Boundary terms in a cluster bound for the Hubbard model on the square bilayer at n = 1

Spin-½ electrons move on an infinite two-dimensional lattice with sites A and B in each cell. Each cell's bonds, with the far end's cell offset in brackets, are of two types:
  α: A–A(1,0), B–B(1,0), A–A(0,1), B–B(0,1), with t = 1
  β (between the layers): A–B, with t = 1.5
Each site has five bonds.

  H = −Σ_bonds t T_ij + Σ_sites (U/2) q_i²,

with T_ij = Σ_σ (c†_iσ c_jσ + h.c.) and q_i = n_i − 1. Here U = 2. There is n = 1 electron per site, and e is the ground-state energy per site.

Take the cluster A00 B00 A01 B01 A10 B10, with sites numbered 1 to 6 in that order. Sites are named by position, so B10 is site B of cell (1,0). Which equalities between the means of equivalent operators raise its lower bound on e most, starting from equal weights?

Bounds are rounded outwards (lower ones down, upper ones up). Gaps and percentages come from the printed numbers.

Averaging a ground state over the lattice's symmetries keeps its energy and gives equivalent terms equal means. All sites are equivalent. So if a cluster operator h has the same total coefficient, for each type of term, as one cell of H, then 2e = ⟨h⟩, which is at least the lowest level λ of h over all sectors of particle number and Sᶻ. Particle–hole symmetry makes a chemical potential unnecessary. A cluster's means refer to the lowest state of h, or to a mixture if there are several. The cluster has the bonds α 13 15 24 26, β 12 34 56. Equal weights give
  h = −(T_13 + T_15 + T_24 + T_26) − 0.5(T_12 + T_34 + T_56) + (1/3)(q_1² + q_2² + q_3² + q_4² + q_5² + q_6²),
and e ≥ −2.8586. The largest sector has 400 states. Some of the means that should agree are (uncertified)
  q_1² 0.454, q_3² 0.432;
  T_12 0.008, T_34 0.980.

Upper bounds come from trial states. Uncorrelated sites, filled at random so as to minimize just the on-site terms, have energy 0. A Hartree–Fock state in a doubled cell (local spins up to 0.08, hardly any net spin) gives e ≤ −1.5646. Separate strips holding 4/5 of the bonds, in matrix-product states of bond dimension 50, give e ≤ −1.4120. A gap is the distance from a lower bound to −1.5646, relative to the energy 1.5646 gained over the uncorrelated sites.

If operators F and G are equivalent in the lattice, a multiple of F − G may be added to h, and the best one forces ⟨F⟩ = ⟨G⟩. Below, operators are averaged over the permutations generated by (3 5)(4 6) and (1 2)(3 4)(5 6). We write S_i for the spin at i, P_ij = c†_i↑ c†_i↓ c_j↓ c_j↑ + h.c., Y_ij = Σ_σ (c†_iσ c_jσ + h.c.)(n_i,−σ − n_j,−σ)², S_ij = ½ c†_i σ c_j + h.c. (σ being the Pauli matrices) and R_kij = c†_k↑ c†_k↓ (c_i↓ c_j↑ + c_j↓ c_i↑) + h.c. For the five types of operator whose means disagree most, among simple ones on up to three orbitals, imposing just the most violated relation gives
  T_34 − T_12, with mean 0.972: e ≥ −2.7139;
  Y_34 − Y_12, with mean 0.615: e ≥ −2.7385;
  q_1² T_34 − q_3² T_12, with mean 0.448: e ≥ −2.7214;
  q_1 T_23 − q_3 T_14, with mean 0.311: e ≥ −2.7696;
  R_314 − R_123, with mean 0.311: e ≥ −2.7539.
Each step below makes such trials and keeps the best, reoptimizing all coefficients. An arrow is a translation, and ~ another symmetry.
step | F | G | their sites | ⟨F⟩, ⟨G⟩ before | both after | lower bound | its rise as a share of the starting gap
1 | T_34 | T_12 | A01 B01 → A00 B00 | 0.980, 0.008 | 0.617 | −2.7139 | 11%
2 | q_1² | q_3² | A00 → A01 | 0.460, 0.386 | 0.439 | −2.6974 | 1.3%
3 | S_3·S_14 | S_1·S_23 | A01 A00 B01 ~ A00 B00 A01 | −0.165, −0.176 | −0.174 | −2.6965 | 0.1%
4 | P_12 | P_34 | A00 B00 → A01 B01 | 0.051, 0.038 | 0.048 | −2.6956 | 0.1%
5 | q_1 T_23 | q_3 T_14 | A00 B00 A01 ~ A01 A00 B01 | −0.202, −0.218 | −0.205 | −2.6951 | 0.04%
6 | Y_12 | Y_34 | A00 B00 → A01 B01 | 0.375, 0.371 | 0.373 | −2.6950 | 0.01%

Steps 3, 4, 5 and 6 bring in operators that h did not contain. Rounded to three decimals, the final certificate adds to h
  0.848(T_34 − T_12) + 0.948(q_1² − q_3²) + 0.551(S_3·S_14 − S_1·S_23) + 0.252(P_12 − P_34) + 0.126(q_1 T_23 − q_3 T_14) + 0.043(Y_12 − Y_34).
With 0, 1, 2, … electrons the lowest levels are about 2.00, −0.89, −3.18, −4.16, −5.06, −5.23, −5.390, −5.23, −5.06, −4.16, −3.18, −0.89, 2.00. The proved minimum gives e ≥ −5.3900/2 = −2.6950.

Optimizing the weights of H's terms imposes 2 relations and gives −2.6974. Whole families, with X_ij = Σ_σ (c†_iσ c_jσ + h.c.)(n_i,−σ − ½), add to that:
family | more relations | lower bound | share of that gap closed
+ q_k² S_i·S_j | 3 | −2.6963 | 0.1%
+ S_k·S_ij | 1 | −2.6965 | 0.1%
+ S_i·S_j | 1 | −2.6967 | 0.1%
+ the families on up to two orbitals together | 6 | −2.6951 | 0.2%
+ the families on up to three orbitals together | 14 | −2.6950 | 0.2%
The single families' largest mismatches at the optimized weights are q_3² S_1·S_2 −0.018 against q_1² S_3·S_4 −0.024; S_3·S_14 −0.165 against S_1·S_23 −0.176; S_1·S_2 −0.048 against S_3·S_4 −0.061.
The families R_kij, P_ij, q_k T_ij, q_i q_j, Y_ij, X_ij, q_i² q_j² and q_k² T_ij, with nine relations in all, gain next to nothing alone and have no row. The last row took 0.2 s from a warm start, and the six chosen relations reach 100% of its gain over their starting point.

The gap 1.1304 of the best bound splits among the terms of H by the difference of their uncertified means:
term | coefficient per site | mean in the bound | in the best trial state | part of the gap
q_i² | 1 | 0.4434 | 0.4876 | 0.0442
T_ij on α bonds | −2 | 1.3204 | 0.6421 | 1.3566
T_ij on β bonds | −0.75 | 0.6635 | 1.0240 | −0.2704

Result: −2.6950 ≤ e ≤ −1.5646, a gap of 72%. The lower bound comes from step 6, as worked above.